The mixture A₆B₂ in a three-dimensional trap, with Gaussian forces

Six bosons A of mass 1 and two bosons B of mass 4 move in ℝ³, each with p²/2m + ½mx² (ħ = ω = 1). A pair at distance r has V = 0.2 exp(−r²) for AA, V = 0.2 exp(−r²) for AB and V = −0.2 exp(−r²) for BB. E is the ground-state energy.

Bounds, including those on the pairs' levels, are rounded outwards (lower ones down, upper ones up). The gap and percentages come from the printed numbers.

The total mass is 6 + 8 = 14. Post's identity makes H − 3/2 a sum of pair terms ½wp² + ½kr² + V, with k = mm′/14 and w = (m + m′)²/(14mm′). Bazley's projection certifies their levels.
pair | number | k | w | √(wk) | first order | level ≥
AA | 15 | 1/14 | 2/7 | 0.14286 | 0.2143 + 0.0385 | 0.2481
AB | 12 | 2/7 | 25/56 | 0.3571 | 0.5357 + 0.0593 | 0.5921
BB | 1 | 8/7 | 2/7 | 0.5714 | 0.8571 − 0.1089 | 0.7464
So E ≥ 1.5 + 15 × 0.2481 + 12 × 0.5921 + 0.7464 = 13.0731.

The internal kinetic energy of A₆ and B₂ can be reshared, since any normalized mix of pᵢ − P/N, pⱼ − P′/N′ and two species' relative momentum is conjugate to r, with P and P′ their total momenta. A share s from N bosons of total mass M gives like pairs w = 4s/M, and n unlike pairs √w = Σ√(s(N − 1)²/Mn) + √((M + M′)²/14MM′n). A gives 0.39 (was 3/7) to AA and 0.61 (was 4/7) to AB; B gives 0.36 (was 3/7) to AB and 0.64 (was 4/7) to BB (0.16 s to optimize).
pair | w, rounded down | √(wk) | first order | level ≥
AA | 0.39 × 2/3 ≥ 0.26000 | 0.13628 | 0.2044 + 0.0403 | 0.2396
AB | [√(0.61 × 25/72) + √(0.36 × 1/96) + √(7/288)]² ≥ 0.45882 | 0.36207 | 0.5431 + 0.0586 | 0.5989
BB | 0.64 × 1/2 ≥ 0.32000 | 0.6047 | 0.9071 − 0.1058 | 0.7995
Now E ≥ 1.5 + 15 × 0.2396 + 12 × 0.5989 + 0.7995 = 13.0803.

From above take exp(−½Σar²), with a = 0.06 for AA, 0.26 for AB and 1.2 for BB. A pair has ⟨r²⟩ = (3/2)R and ⟨exp(−r²)⟩ = (1 + R)^(−3/2), where R is its resistance in a network of conductances a. Modes within A have stiffness 6 × 0.06 + 2 × 0.26 = 0.88 and within B have stiffness 6 × 0.26 + 2 × 1.2 = 3.96. Energies are rounded up.
pair | R | (3/4)a(1/m + 1/m′) | (3/4)kR | ⟨V⟩ | all such pairs
AA | 2/0.88 ≈ 2.27273 | 0.090000 | 0.121754 | 0.033781 | 3.683025
AB | (5/6)/0.88 + (1/2)/3.96 + 1/3.120 ≈ 1.393745 | 0.243750 | 0.298660 | 0.054003 | 7.156956
BB | 2/3.96 ≈ 0.505051 | 0.450000 | 0.432901 | −0.108318 | 0.774583
With the centre of mass, E ≤ 13.1146.

So 13.0803 ≤ E ≤ 13.1146. The gap 0.0343 is 2.7% of the trial state's Σ|⟨V⟩| = 1.26, and resharing closed 17% of Post's. Gaussians of the unrounded widths overshoot the reshared levels by totals of 0.0260 for AA, 0.0080 for AB and 0.0003 for BB, leaving under 0.0001 for the trial state's extra kinetic energy and rounding. Repulsion wins, as E is above the free 12.

Changing only AB gives:
V for AB | A's share to AB | Post | reshared | upper
−0.2 exp(−r²) | 0.7 | 11.649 | 11.707 | 11.746
0.1 exp(−r²) | 0.63 | 12.743 | 12.755 | 12.785
0.4 exp(−r²) | 0.56 | 13.683 | 13.693 | 13.751